Gap of a frustration-free condensate with 3 modes

N bosons with annihilators a, b, c have the Hamiltonian H/N, where H = B₁†B₁ + B₂†B₂ + B₃†B₃ + B₄†B₄ + B₅†B₅ + B₆†B₆ and
B₁ = a² − ac
B₂ = a² − bc
B₃ = ac − b²
B₄ = b² − bc
B₅ = b² − c²
B₆ = bc − c²
Bound the least nonzero level Δ as N → ∞.

All bounds are rounded outwards (lower ones down, upper ones up). The percentage width comes from the printed bounds.

H is a sum of positive terms hᵢⱼ, one for each pair of particles. On monomials in the creation operators it acts by differentiation, and is an integer matrix. Two particles: H = [[4,−1,0,−1,0], [−2,2,−2,0,0], [0,−1,6,−1,−2], [−2,0,−2,3,−2], [0,0,−2,−1,4]] on a²,ac,b²,bc,c²; and H = 0 on any other pair. So a pair term has norm at most 7.663.

Upper bounds. A condensate φ on which every B vanishes has zero energy. Move one boson to an eigenvector of the weighted sum of ∇B∇Bᵀ/|φ|². That state is an eigenstate of H/N up to an error of order 1/√N, so each nonzero eigenvalue x is at least Δ. For example, by amplitudes a:b:c,
1:1:1 has [[6,−4,−2], [−4,11,−7], [−2,−7,9]]/3, x(3x² − 26x + 50) = 0, so Δ ≤ (13 − √19)/3 ≤ 2.8804.

Lower bounds. H² sums products of pair terms that coincide (≥ 0), share one particle (T) or are disjoint (R ≥ 0). If T + tR ≥ κH for n particles and some fixed t, averaging over the n-subsets of N particles gives T + tR(n − 3)/(N − 3) ≥ κH(N − 2)/(n − 2). For large N the left side is at most H², so Δ ≥ κ/(n − 2). For n = 3, κ is the least generalized eigenvalue away from the zero mode. On the class of connected states on which H acts:
a³,a²b,a²c,ab²,abc,ac²,b³,b²c,bc²,c³: H = [[12,0,−2,0,−1,0,0,0,0,0], [0,4,0,0,−1,0,0,−2,0,0], [−6,0,8,−2,0,−2,0,0,−2,0], [0,0,−2,6,−1,−2,0,0,0,0], [−6,−2,0,−2,5,−2,−6,0,0,0], [0,0,−2,−2,−1,8,0,−2,0,0], [0,0,0,0,−1,0,18,−2,−2,0], [0,−2,0,0,0,−2,−6,12,−4,−6], [0,0,−2,0,0,0,−6,−4,10,−6], [0,0,0,0,0,0,0,−2,−2,12]], T = [[102,2,−28,2,−10,4,6,0,4,0], [6,2,0,2,−3,6,6,−18,6,12], [−84,0,52,−8,6,−20,12,8,−22,6], [6,2,−8,2,−2,−4,6,4,4,0], [−60,−6,12,−4,20,−12,−90,12,8,0], [12,6,−20,−4,−6,40,18,−24,4,0], [6,2,4,2,−15,6,222,−38,−30,24], [0,−18,8,4,6,−24,−114,118,−40,−66], [12,6,−22,4,4,4,−90,−40,92,−78], [0,4,2,0,0,0,24,−22,−26,102]], κ = −1.588
That proves nothing.

Lower bounds on Δ as n grows. Knabe's version uses only the n-particle gap ε and the pair term's norm, and the other columns are κ/(n − 2):
n | largest matrix | gap ε of H ≥ | Knabe (ε − 7.663)/(n − 2) | t = 0 | t = 1 | t = 100 | seconds
3 | 10 | 3.166 | none | fails (≈ −1.6) | fails (≈ −1.6) | fails (≈ −1.6) | 0.02
4 | 15 | 6.401 | none | fails (≈ −0.28) | 1.55 | 2.74 | 0.03
5 | 21 | 9.658 | 0.665 | 1.21 | 2.10 | 2.866 | 0.03
7 | 36 | 15.81 | 1.6294 | 1.75 | 2.41 | 2.8739 | 0.04
10 | 66 | 24.62 | 2.11 | 1.83 | 2.58 | 2.8767 | 0.05
15 | 136 | 39.12 | 2.41 | 1.87 | 2.70 | 2.8782 | 0.1
25 | 351 | 67.98 | 2.62 | 1.89 | 2.77 | 2.8792 | 0.7

So 2.8792 ≤ Δ ≤ 2.8804, a width of 0.042% of the upper bound. A worst state (uncertified) at n = 25, t = 100 has mean composition 35:32:33%, against 33:33:33% (100% in all before rounding) for the best condensate above.